The best order of 5 unequal ions in a linear harmonic trap

5 classical particles move on the x axis: 1 of kind A (charge q = 1, trap energy 0.5x²), 2 of kind B (charge q = 1, trap energy x²), 1 of kind C (charge q = 2, trap energy 0.5x²) and 1 of kind D (charge q = 2, trap energy 2x²). A pair at distance r adds qq′/r. Find the order in the ground state, and enclose its energy E₀.

Bounds, including the cost of other orders, are rounded outwards (lower ones down, upper ones up) after allowing for numerical error, which can move even a round value, and the closest rival's energy is rounded down and its slack up. Percentages come from the printed bounds.

Clusters first. Write each trap energy as kx²/2. The k total 10, so Lagrange's identity bounds the trap energy below by Σ_pairs kk′r²/20, and each pair can be minimized alone.
pair | number | energy | best r | minimum
AB | 2 | (1/10)r² + 1/r | 1.71 | 0.877205
AC | 1 | (1/20)r² + 2/r | 2.714 | 1.105209
AD | 1 | (1/5)r² + 2/r | 1.71 | 1.754411
BB | 1 | (1/5)r² + 1/r | 1.357 | 1.105209
BC | 2 | (1/10)r² + 2/r | 2.154 | 1.392477
BD | 2 | (2/5)r² + 2/r | 1.357 | 2.210419
CD | 1 | (1/5)r² + 4/r | 2.154 | 2.784953
So E₀ ≥ 15.70. The sum of a triple's three such pair energies has the minimum (certified as below) ABB 3.080 (×1), ABC 3.471 (×2), ADB 5.122 (×2), ADC 5.764 (×1), BBC 4.113 (×1), BDB 6.025 (×1), BDC 6.675 (×2). Each pair lies in 3 triples, and dividing the total by 3 gives E₀ ≥ 16.50. The 5 clusters of 4, divided by 3, give 17.19.

In a fixed order each pair energy is convex in x′ − x, so it lies above its tangent at trial positions, a constant force qq′/r². The particles then decouple. With G the net force on one from the others, minimizing kx²/2 − Gx gives E ≥ E_trial − Σ (kx − G)²/(2k) for that whole order. Take ABDBC at −1.9, −0.9, 0, 0.9, 2.2. For each later particle, a row gives the distance, the pair energy and the force on that particle.
A₁ | 1, 1, 1 | 1.9, 1.053, 0.554 | 2.8, 0.357, 0.128 | 4.1, 0.488, 0.119
B₂ | 0.9, 2.222, 2.469 | 1.8, 0.556, 0.309 | 3.1, 0.645, 0.208
D₃ | 0.9, 2.222, 2.469 | 2.2, 1.818, 0.826
B₄ | 1.3, 1.538, 1.183
particle | G | kx | slack
A₁ | −1.801 | −1.9 | 0.0049
B₂ | −1.986 | −1.8 | 0.0086
D₃ | −0.272 | 0 | 0.0092
B₄ | 1.723 | 1.8 | 0.0015
C₅ | 2.336 | 2.2 | 0.0092
The rows' pair energies sum to 2.898 + 3.423 + 4.04 + 1.538, and the trap adds 5.845. The minimum for ABDBC is therefore in [17.710, 17.745].

trial for ABDBC | lower | upper | gap/E₀
equal spacing 1 from −2, matched to the equilibrium | 16.2 | 18.1 | 11%
equilibrium rounded to 0.1 | 17.710 | 17.745 | 0.20%
equilibrium rounded to 0.01 | 17.73286 | 17.73307 | 0.0012%
equilibrium rounded to 0.001 | 17.732981 | 17.733001 | 0.00011%
Measured from the final upper bound, the cluster bounds leave 11%, 7.0% and 3.1%.

The closest rival, ADBBC, taken at −1.86, −0.65, 0.21, 0.91, 2.23, has the unbalanced forces 0.011, −0.042, −0.013, 0.025, 0.01, so it can't go below its energy less its slack, 17.849 − 0.001 = 17.848. Certifying all 30 orders (up to reflection) at their equilibria, in interval arithmetic, took 0.04 s. The table has the lowest 14 and the highest two.
rank | order | spacings | E, at least
1 | ABDBC | 0.96, 0.90, 0.91, 1.34 | 17.732997
2 | ADBBC | 1.21, 0.86, 0.70, 1.32 | 17.849
3 | ABBDC | 0.94, 0.70, 0.86, 1.61 | 17.873
4 | BDBAC | 0.96, 0.86, 0.78, 1.23 | 18.577
5 | BBDAC | 0.74, 0.86, 1.00, 1.25 | 18.580
6 | BADBC | 0.69, 0.90, 0.90, 1.34 | 18.79
7 | CABBD | 1.22, 0.77, 0.66, 0.86 | 18.82
8 | BABDC | 0.68, 0.70, 0.85, 1.61 | 18.94
9 | BDABC | 0.95, 0.85, 0.67, 1.30 | 19.12
10 | BBADC | 0.71, 0.64, 0.84, 1.60 | 19.30
11 | CBABD | 1.29, 0.66, 0.65, 0.85 | 19.38
12 | CBBAD | 1.31, 0.68, 0.65, 0.83 | 19.40
13 | ACBDB | 1.03, 1.02, 0.86, 0.95 | 19.73
14 | ACDBB | 1.03, 1.25, 0.86, 0.74 | 19.75
29 | BBCAD | 0.69, 0.76, 0.81, 0.80 | 23.28
30 | BBACD | 0.69, 0.60, 0.80, 0.97 | 23.29
The first equilibrium's energy is at most 17.732998. So 17.732997 ≤ E₀ ≤ 17.732998, and the ground state is ABDBC. Any inequivalent order costs at least 0.11 more, about 0.62% of E₀.